Two unequal rooms joined by two doors

The hard box 0 < x < 15, 0 < y < 11 has a thin hard wall at x = 10, open for 0 < y < 2 and 6 < y < 8. Bound the lowest levels of the continuum −∇².

Bounds, including those on the lowest level's shift, are rounded outwards (lower ones down, upper ones up). Gaps, percentages and the shift come from the printed numbers.

Without the wall, the first levels are 346π²/27225 = 0.1254 and 709π²/27225 = 0.2570. With the doors shut, the first is 221π²/12100 = 0.180263. At energy E, the mode sin qy with q = mπ/11 has κ = √(q² − E), and with unit value at the wall and zero at both ends, its slope drops there by D = κ(coth 10κ + coth 5κ).

Weinstein's method lowers the levels by relaxing ψ = 0 on the wall to the single condition ∫gψ dy = 0. Take g = 3 on (2, 2.25), 3 on (2.25, 5.75), 12 on (5.75, 6), 11 on (8, 8.25) and 2 on (8.25, 11), so that G = ∫g sin qy dy = [3 cos(2q) + 9 cos(23q/4) − 12 cos(6q) + 11 cos(8q) − 9 cos(33q/4) − 2 cos(11q)]/q. At E = 0.176:

m | κ | D | G | G²/D ≤
1 | 0.3072996i | −4.4622 | 16.6316 | −61.98
2 | 0.38764 | 0.7920 | 0.501 | 0.32
3 | 0.7471 | 1.495 | 1.623 | 1.77
4 | 1.06258 | 2.1252 | −6.1087 | 17.56
5 | 1.365 | 2.730 | 1.429 | 0.75
6 | 1.6614 | 3.323 | −0.372 | 0.05
7 | 1.9547 | 3.909 | −4.970 | 6.32
8 | 2.246 | 4.492 | 0.181 | 0.01
9 | 2.536 | 5.072 | 5.511 | 5.99
10 | 2.825 | 5.650 | −4.122 | 3.01

The later terms add at most 13.08, for a total of at most −13.12. A negative total means that the constraint removes the one level below E, so λ₁ ≥ 0.176. From above, let ψ solve −∇²ψ = Eψ in each room. Across the doors it is piecewise linear, with 0 at the ends and 2 at 1, 2 at 1.5, 6 at 6.5, 6 at 7 and 5 at 7.5. Its transform is F = [2 sin(q) + 4 sin(3q/2) − 4 sin(2q) − 12 sin(6q) + 12 sin(13q/2) + 2 sin(7q) + 8 sin(15q/2) − 10 sin(8q)]/q². At E = 0.178:

m | κ | D | F | F²D ≤
1 | 0.3105367i | −8.563 | 8.464 | −613.4
2 | 0.38506 | 0.7872 | −4.694 | 17.4
3 | 0.7457 | 1.492 | −0.523 | 0.5
4 | 1.0616 | 2.123 | 9.4951 | 191.5
5 | 1.36425 | 2.729 | −1.375 | 5.2
6 | 1.66085 | 3.3217 | −1.8606 | 11.5
7 | 1.95417 | 3.9083 | 6.7354 | 177.4
8 | 2.2455 | 4.491 | −0.111 | 0.1
9 | 2.5355 | 5.071 | −2.946 | 44.1
10 | 2.8247 | 5.649 | 2.610 | 38.5

The later terms add at most 97.5, for a total of at most −29.7. This has the sign of ∫|∇ψ|² − Eψ², so λ₁ ≤ 0.178. With several functions of each kind the sums become matrices, whose negative eigenvalues count the levels. The first row below starts afresh, with a constant g on each piece of wall and a single hat function in each door, and later rows subdivide these, most finely near the wall's tips. Levels that the first row already fixes to within 0.05% are left out.

functions g, ψ | λ₁ | λ₂ | λ₃ | λ₅ | λ₁'s gap/shift | time
2, 2 | 0.1748 to 0.1784 | 0.387 to 0.423 | 0.431 to 0.453 | 0.607 to 0.698 | 130% | 90 ms
10, 8 | 0.17730 to 0.17768 | 0.4199 to 0.4212 | 0.4415 to 0.4454 | 0.6846 to 0.6898 | 14% | 0.1 s
20, 15 | 0.177449 to 0.177543 | 0.4204 to 0.4208 | 0.4429 to 0.4440 | 0.6869 to 0.6882 | 3.4% | 0.2 s
38, 32 | 0.1774913 to 0.1775002 | 0.4206 to 0.4207 | 0.4434 to 0.4435 | 0.6875 to 0.6877 | 0.32% | 0.3 s

The shift of λ₁ from the shut room is 0.002762 to 0.002772, and the table divides by the first. That is 5.0% of what removing the wall would give, with 36% of it open.